The one-dimensional soft-Coulomb model of [He–H–He]²⁺

Three electrons on a continuous line repel by w(r) = 1/√(r² + 0.5625), in atomic units. Fixed nuclei of charges 2, 1 and 2 at x = −4, 0 and 4 attract each with v(x) = −2/√((x + 4)² + 0.5625) − 1/√(x² + 0.5625) − 2/√((x − 4)² + 0.5625). E is the lowest quartet, and E′ the second quartet. Nuclear repulsion is not included.

Bounds, including those on v and orbital energies, are rounded outwards (lower ones down, upper ones up). Gaps come from the printed numbers.

Cutting the line at ±13 with Neumann conditions can only lower E, and v ≥ −0.416 outside. With one, two or three electrons out there, their repulsion dropped and the rest bounded as below, the energy is at least −4.694 − 0.416 = −5.110, −2.413 − 2 × 0.416 = −3.245 or −3 × 0.416 = −1.248. So a lower bound for |x| < 13 holds on the whole line, up to −5.110.

At the nuclei, v(0) = −2/√16.5625 − 4/3 − 2/√16.5625 = −2.316 and v(4) = −2/√64.5625 − 1/√16.5625 − 8/3 = −3.161. Inside the cuts, orbitals 1 to 7 have energies of at least −2.413, −2.412, −1.885, −1.519, −1.366, −1.077, −0.868. Dropping w gives E ≥ −2.413 − 2.412 − 1.885 = −6.710.

A preliminary trial state gives E ≤ −6.03. Bazley's inequality w ≥ P[P(w + c)⁻¹P]⁻¹P − c holds for any projection P and shift c > 0. If P keeps the orbital products with energy under the cutoff −6.03 + 3c, all others stay at or above −6.03, and a finite matrix gives the bound. Projected singly, the pairs in the orbitals (1,2,3), even or odd under exchange, would trade means for harmonic means:
pair | number | ⟨w⟩ | 1/⟨1/(w + 0.05)⟩ − 0.05
(1,2) odd | 1 | 0.547 − 0.416 ≈ 0.131 | 0.129
(1,3) odd | 1 | 0.295 − 0.015 ≈ 0.280 | 0.252
(2,3) odd | 1 | 0.292 − 0.011 ≈ 0.281 | 0.251
First order is about −6.710 + 0.131 + 0.280 + 0.281 ≈ −6.018. The cutoff −5.88 keeps four quartets and gives −6.045. The best trial state's main configurations in the first eight orbitals have these uncertified weights.
orbitals | energy | in that matrix's lowest state | in the best trial state
(1,2,3) | −2.413 − 2.412 − 1.885 = −6.710 | 0.9969 | 0.9859
(1,3,4) | −2.413 − 1.885 − 1.519 = −5.817 | left out | 0.0043
(1,2,5) | −2.413 − 2.412 − 1.366 = −6.191 | 0.0031 | 0.0039
(2,3,5) | −2.412 − 1.885 − 1.366 = −5.663 | left out | 0.0038
(1,2,7) | −2.413 − 2.412 − 0.868 = −5.693 | left out | 0.0008
(1,4,5) | −2.413 − 1.519 − 1.366 = −5.298 | left out | 0.0003
(1,3,6) | −2.413 − 1.885 − 1.077 = −5.375 | left out | 0.0003
all others | – | under 0.0005 | 0.0007

Rayleigh–Ritz with walls at ±13 gives upper bounds, and gaps are relative to w's effect, 0.679.
c | cutoff | Neumann states | lower | upper | gap | time
0.05 | −5.88 | 4 | −6.045 | −6.018 | 4.0% | 30 ms
0.2 | −5.43 | 10 | −6.0339 | −6.0285 | 0.80% | 30 ms
0.5 | −4.53 | 44 | −6.03151 | −6.03066 | 0.13% | 30 ms
1 | −3.03 | 215 | −6.03106 | −6.03089 | 0.025% | 50 ms
2 | −0.03 | 1102 | −6.030960 | −6.030933 | 0.0040% | 0.51 s
So −6.030960 ≤ E ≤ −6.030933. The trial state has ⟨Σw⟩ ≈ 0.664 and largest natural occupations 1.000, 1.000, 0.999, 0.001, with 1.02, 0.96 and 1.02 electrons nearest to x = −4, 0 and 4.

The same method encloses the other state.
state | bound without w (inside the cuts) | main orbitals and weight | lower | upper | minus E
second quartet | −6.344 | (1,2,4), 97% | −5.55385 | −5.55356 | [0.477083, 0.477400]

Moving the three nuclei gives:
spacings | nuclear repulsion | that plus E | E′ − E
3, 3 | 4w(3) + 4w(6) = 1.9550 | [−4.50195, −4.50168] | [0.53992, 0.54114]
3.5, 3.5 | 4w(3.5) + 4w(7) = 1.6857 | [−4.53393, −4.53380] | [0.50288, 0.50380]
4, 4 | 4w(4) + 4w(8) = 1.4806893 | [−4.550271, −4.550243] | [0.477083, 0.477400]
4.5, 4.5 | 4w(4.5) + 4w(9) = 1.3197 | [−4.56016, −4.56012] | [0.46163, 0.46316]
5.5, 5.5 | 4w(5.5) + 4w(11) = 1.0834 | [−4.57311, −4.57309] | [0.45628, 0.45741]
The total falls at each step outwards.